Moment hierarchy for a compass–Heisenberg-type model on a six-coordinated trigonal net, K = (−1, −1), J = 0.5

Spins 1/2 with Pauli matrices σ = (X, Y, Z) sit on an infinite six-coordinated trigonal net. Its 3D cell has three sites (A1 to A3), and A2(1,0,0) is A2 shifted by (1,0,0) cells. Each cell's nine bonds form two symmetry classes:
class 1, K₁ = −1: x-bonds A1–A2(1,0,0), A1–A3(1,1,0), A2–A3(0,1,0); y-bonds A1–A2, A1–A3, A2–A3 (making sheets)
class 2, K₂ = −1: z-bonds A1–A2(1,1,−1), A1–A3(0,1,1), A2–A3(−1,0,−1) (making chains)
H = Σ K σᵞᵢσᵞⱼ + J Σ σᵢ·σⱼ counts each bond once, with J = 0.5. Here γ is the bond's own axis. Bound the ground-state energy per site, e.

Bounds and proved ranges are rounded outwards (lower ends down, upper ends up). Gaps and percentages come from the printed numbers.

Let k₁, k₂ be the means of ⟨σᵞσᵞ⟩ over each class and c₁, c₂ those of ⟨σ·σ⟩ over each class. Then e = −2k₁ − k₂ + c₁ + 0.5 c₂. A symmetry that permutes the bonds' axes permutes X, Y and Z with them, by a rotation that includes time reversal if the permutation is odd. One bond is diagonal in Bell states, with levels −0.5, 1.5, −0.5, −0.5. Term by term, e ≥ −3 × 0.5 = −1.5000.

Any state bounds e from above. These repeat a unit along the given cell vectors, perhaps with commuting or disjoint gates on top, so that interval arithmetic can evaluate them on the infinite lattice.
optimized unit | repeated by | e ≤
24 unentangled spins | (1,2,0) (1,0,2) (1,−1,−1) | −1.1151
24 spins with 72 commuting gates exp(−iθSᶻSᶻ), one a bond, in local axes | (1,2,0) (1,0,2) (1,−1,−1) | −1.1398
one 14-site and one 10-site cluster | (1,2,0) (1,0,2) (1,−1,−1) | −1.1322
one 14-site and one 10-site cluster joined by six 4-site gates | (1,2,0) (1,0,2) (1,−1,−1) | −1.1379

The matrix ⟨P†Q⟩ over any list of operators is positive semidefinite in every state. A ground state averaged over symmetries keeps its energy, so entries can be equated under translations and 6 point operations, and many vanish or coincide by spin symmetries and time reversal. Optimizing over the remaining entries, or moments, is a semidefinite program, whose dual certificate is verified in interval arithmetic. The list is centred on A1, with 1 included, and reach is the sum of an operator's sites' distances from the centre, in bonds. For example, with A1, A2(1,0,0), A2, A3(0,1,1) as sites 0 to 3, the matrix's real part includes
P \ Q | X₀ | X₁ | X₂ | iZ₀Y₂ | iZ₀Y₃
X₀ | 1 | k₁ | ⟨X₀X₂⟩ | k₁ | ⟨Y₀Y₃⟩
X₁ | k₁ | 1 | ⟨X₁X₂⟩ | 0 | 0
X₂ | ⟨X₀X₂⟩ | ⟨X₁X₂⟩ | 1 | −⟨Z₀Z₂⟩ | 0
iZ₀Y₂ | k₁ | 0 | −⟨Z₀Z₂⟩ | 1 | ⟨Y₂Y₃⟩
iZ₀Y₃ | ⟨Y₀Y₃⟩ | 0 | 0 | ⟨Y₂Y₃⟩ | 1

rung | operators added (how many) | moments | e ≥ | relative gap to −1.1398 | uncertified k₁, k₂, c₁, c₂ | seconds
1 | X, Y, Z to reach 1 (21); H's own bond strings to reach 1 (18) | 26 | −1.3516 | 19% | 0.63, −0.07, 0.41, −1.14 | <0.1
2 | X, Y, Z to reach 3 (369); H's own bond strings to reach 2 (24) | 747 | −1.3088 | 15% | 0.62, 0.02, 0.44, −0.96 | 0.5
3 | other Pauli strings on bonds to reach 2 (48) | 802 | −1.2723 | 12% | 0.57, 0.001, 0.36, −0.99 | 0.6
4 | other Pauli strings on bonds to reach 4 (252) | 3574 | −1.2702 | 11% | 0.57, 0.01, 0.36, −0.98 | 7

Starting from rung 3's −1.2723, each group of operators is either dropped or extended by one shell, and the extensions' gains were used to choose rung 4:
operators | e ≥ if dropped | next reach (how many) | moments | e ≥ if extended
X, Y, Z | −1.3088 | not run | – | –
H's own bond strings | −1.3095 | 3 (102) | 2313 | −1.2723
other Pauli strings on bonds | −1.3088 | 3 (204) | 2798 | −1.2702
Dropping H's own bond strings costs most, 0.0372 or 28% of that rung's gap. Of the extensions that were run, that of other Pauli strings on bonds gains most, 0.0021 or 1.6% of that rung's gap.

Rung 4 raises the −1.5000 found by hand to −1.2702, with a separate certificate that isn't printed. So −1.2702 ≤ e ≤ −1.1398, which is 0.0247 to 0.1551 below the unentangled state's −1.1151. Diagonalizing 12 sites with periods (2,0,0) (1,2,0) (0,0,1) gives an uncertified −1.0145, which the upper bound rules out for the infinite lattice. Minimizing and maximizing a mean under rung 3 and e ≤ −1.1398 bounds it too.
symmetry-averaged mean | rung 4, uncertified | best trial state | proved range
k₁ | 0.566 | 0.496 | 0.279 to 0.622
k₂ | 0.005 | 0.016 | −0.358 to 0.687
c₁ | 0.355 | 0.289 | not run
c₂ | −0.976 | −0.842 | −1.610 to 0.396

At other values of J, rung 3 and a state with commuting gates, its repeating unit and angles chosen afresh for each row, give these bounds, beside the rung's uncertified means:
J | e ≥ | e ≤ | relative gap | k₁ | k₂ | c₁ | c₂
−0.1 | −1.6738 | −1.5144 | 11% | 0.49 | 0.47 | 0.77 | 0.78
0.1 | −1.3732 | −1.2090 | 14% | 0.50 | 0.45 | 0.32 | 0.10
0.3 | −1.2862 | −1.1425 | 13% | 0.53 | 0.31 | 0.30 | −0.31
0.7 | −1.4265 | −1.2532 | 14% | 0.38 | −0.28 | 0.08 | −1.51
0.9 | −1.8350 | −1.5152 | 21% | −0.22 | −0.25 | −0.75 | −1.31
1.3 | −3.0153 | −2.4519 | 23% | −0.28 | −0.32 | −0.81 | −1.37